29 free fermions in a polyomino of 16 squares

· A B C D
· E F G ·
H I J K ·
L M N O P

A to P are unit squares. Spinless fermions fill the lowest 29 levels λₙ of the continuum −∇² in their union, which has hard walls. Bound each level and the total energy. Which level is sin πx sin πy?

Bounds are rounded outwards (lower ones down, upper ones up). Gaps and percentages come from the printed bounds.

With area 16, the Li–Yau bound on the sum is 2π×29²/16 ≥ 330.2. Cutting the region into rectangles, and freeing each side that isn't entirely wall, lowers every level. A rectangle's levels are π² times the sum of (half-waves/length)² along x and y:

piece | size | hard on | levels/π²
ABCEFGIJKMNO | 3×4 | bottom, top | 0 + (1/4)² = 1/16; (1/3)² + (1/4)² = 25/144; 0 + (1/2)² = 1/4; (1/3)² + (1/2)² = 13/36; (2/3)² + (1/4)² = 73/144; 0 + (3/4)² = 9/16; (1/3)² + (3/4)² = 97/144; (2/3)² + (1/2)² = 25/36; 0 + 1 = 1; (2/3)² + (3/4)² = 145/144; 1 + (1/4)² = 17/16; (1/3)² + 1 = 10/9; 1 + (1/2)² = 5/4; (2/3)² + 1 = 13/9; 0 + (5/4)² = 25/16; 1 + (3/4)² = 25/16; (1/3)² + (5/4)² = 241/144; (4/3)² + (1/4)² = 265/144; 1 + 1 = 2; (2/3)² + (5/4)² = 289/144; (4/3)² + (1/2)² = 73/36; 0 + (3/2)² = 9/4; (4/3)² + (3/4)² = 337/144; (1/3)² + (3/2)² = 85/36; too high: 1 + (5/4)² = 41/16
D, P | 1×1 | right, bottom, top | (1/2)² + 1 = 5/4; too high: (3/2)² + 1 = 13/4
HL | 1×2 | left, bottom, top | (1/2)² + (1/2)² = 1/2; (1/2)² + 1 = 5/4; (1/2)² + (3/2)² = 5/2; (3/2)² + (1/2)² = 5/2; too high: (3/2)² + 1 = 13/4

Hard partitions raise every level:

piece | size | levels/π²
ABCEFGIJKMNO | 3×4 | (1/3)² + (1/4)² = 25/144; (1/3)² + (1/2)² = 13/36; (2/3)² + (1/4)² = 73/144; (1/3)² + (3/4)² = 97/144; (2/3)² + (1/2)² = 25/36; (2/3)² + (3/4)² = 145/144; 1 + (1/4)² = 17/16; (1/3)² + 1 = 10/9; 1 + (1/2)² = 5/4; (2/3)² + 1 = 13/9; 1 + (3/4)² = 25/16; (1/3)² + (5/4)² = 241/144; (4/3)² + (1/4)² = 265/144; 1 + 1 = 2; (2/3)² + (5/4)² = 289/144; (4/3)² + (1/2)² = 73/36; (4/3)² + (3/4)² = 337/144; (1/3)² + (3/2)² = 85/36; 1 + (5/4)² = 41/16; (2/3)² + (3/2)² = 97/36; (4/3)² + 1 = 25/9; (5/3)² + (1/4)² = 409/144; (5/3)² + (1/2)² = 109/36; (1/3)² + (7/4)² = 457/144; 1 + (3/2)² = 13/4; too high: (4/3)² + (5/4)² = 481/144
D, P | 1×1 | 1 + 1 = 2; too high: 1 + 2² = 5
HL | 1×2 | 1 + (1/2)² = 5/4; 1 + 1 = 2; 1 + (3/2)² = 13/4; too high: 2² + (1/2)² = 17/4

Crouzeix–Raviart levels μₙ on triangles of diameter at most h give 1/λₙ ≤ 1/μₙ + (0.1893h)² (Liu). This proves λ₃₄ ≥ 32.9, which lets the Lehmann–Goerisch method turn 33 piecewise polynomial Ritz functions into lower bounds. Level by level, there are four lower bounds and two upper ones:

n | ≥ cut | ≥ enclosing 5×4 box | ≥ Liu | ≥ Lehmann | ≤ Ritz | ≤ partitioned
1 | 0.61 | 1.01 | 1.56 | 1.56447 | 1.56448 | 1.72
2 | 1.71 | 2.19 | 3.20 | 3.21641 | 3.21642 | 3.57
3 | 2.46 | 2.86 | 4.12 | 4.14367 | 4.14369 | 5.01
4 | 3.56 | 4.04 | 5.59 | 5.61678 | 5.61679 | 6.65
5 | 4.93 | 4.16 | 6.47 | 6.49583 | 6.49584 | 6.86
6 | 5.00 | 5.94 | 7.34 | 7.37755 | 7.37756 | 9.94
7 | 5.55 | 6.02 | 8.75 | 8.81307 | 8.81310 | 10.49
8 | 6.64 | 6.93 | 10.34 | 10.39718 | 10.39719 | 10.97
9 | 6.85 | 7.13 | 10.60 | 10.66157 | 10.66158 | 12.34
10 | 9.86 | 8.78 | 11.11 | 11.18400 | 11.18402 | 12.34
11 | 9.93 | 9.10 | 11.93 | 12.01279 | 12.01282 | 14.26
12 | 10.48 | 10.26 | 13.21 | 13.28428 | 13.28429 | 15.43
13 | 10.96 | 10.48 | 14.09 | 14.17976 | 14.17978 | 16.52
14 | 12.33 | 11.44 | 15.32 | 15.42008 | 15.42010 | 18.17
15 | 12.33 | 11.86 | 16.05 | 16.16002 | 16.16004 | 19.74
16 | 12.33 | 12.33 | 16.46 | 16.59177 | 16.59179 | 19.74
17 | 12.33 | 13.42 | 17.41 | 17.54840 | 17.54842 | 19.74
18 | 14.25 | 14.82 | 18.98 | 19.15113 | 19.15117 | 19.74
19 | 15.42 | 15.42 | 19.39 | 19.56088 | 19.56093 | 19.81
20 | 15.42 | 15.81 | 19.60 | 19.73920 | 19.73921 | 20.02
21 | 16.51 | 16.18 | 21.50 | 21.70549 | 21.70558 | 23.10
22 | 18.16 | 16.67 | 22.79 | 23.04059 | 23.04066 | 23.31
23 | 19.73 | 17.00 | 23.28 | 23.55128 | 23.55141 | 25.30
24 | 19.80 | 18.97 | 23.62 | 23.85151 | 23.85169 | 26.60
25 | 20.01 | 19.73 | 25.20 | 25.46843 | 25.46873 | 27.42
26 | 22.20 | 19.76 | 25.35 | 25.60343 | 25.60376 | 28.04
27 | 23.09 | 19.96 | 26.97 | 27.28479 | 27.28532 | 29.89
28 | 23.30 | 21.73 | 27.23 | 27.57013 | 27.57059 | 31.33
29 | 24.67 | 21.81 | 28.79 | 29.14673 | 29.14787 | 32.08

Below, bracketing sums the cut and partitioned columns, and the finer Liu row and the last row sum theirs. The other rows are separate runs. Rows with a polynomial degree use Lehmann–Goerisch and Ritz, on meshes that are plain or graded towards the re-entrant corners. Liu's totals are compared with the last upper bound.

method | size | total ≥ | total ≤ | gap/upper | time
bracketing | 4 and 4 pieces | 360 | 511 | 30% | –
Liu, h = 0.35 | 728 edges | 406.7 | – | 12% | 0.1 s
Liu, h = 0.088 | 12128 edges | 456.2 | – | 0.90% | 3.6 s
degree 2 | 217 functions | no bound, as Ritz value 33 is 34.28 | 478.6 | – | 30 ms
degree 3 | 517 functions | 455.3 | 461.4 | 1.3% | 80 ms
degree 3, graded | 823 functions | 457.4 | 461.1 | 0.80% | 0.1 s
degree 5, graded | 3241 functions | 460.3412 | 460.3449 | 0.00080% | 0.6 s

The function sin πx sin πy vanishes on every grid line, so 2π² = 19.739… is an exact level. Only the enclosure of λ₂₀ contains it, so it is that level, and simple. It has 16 nodal domains, where Courant's theorem allows 20.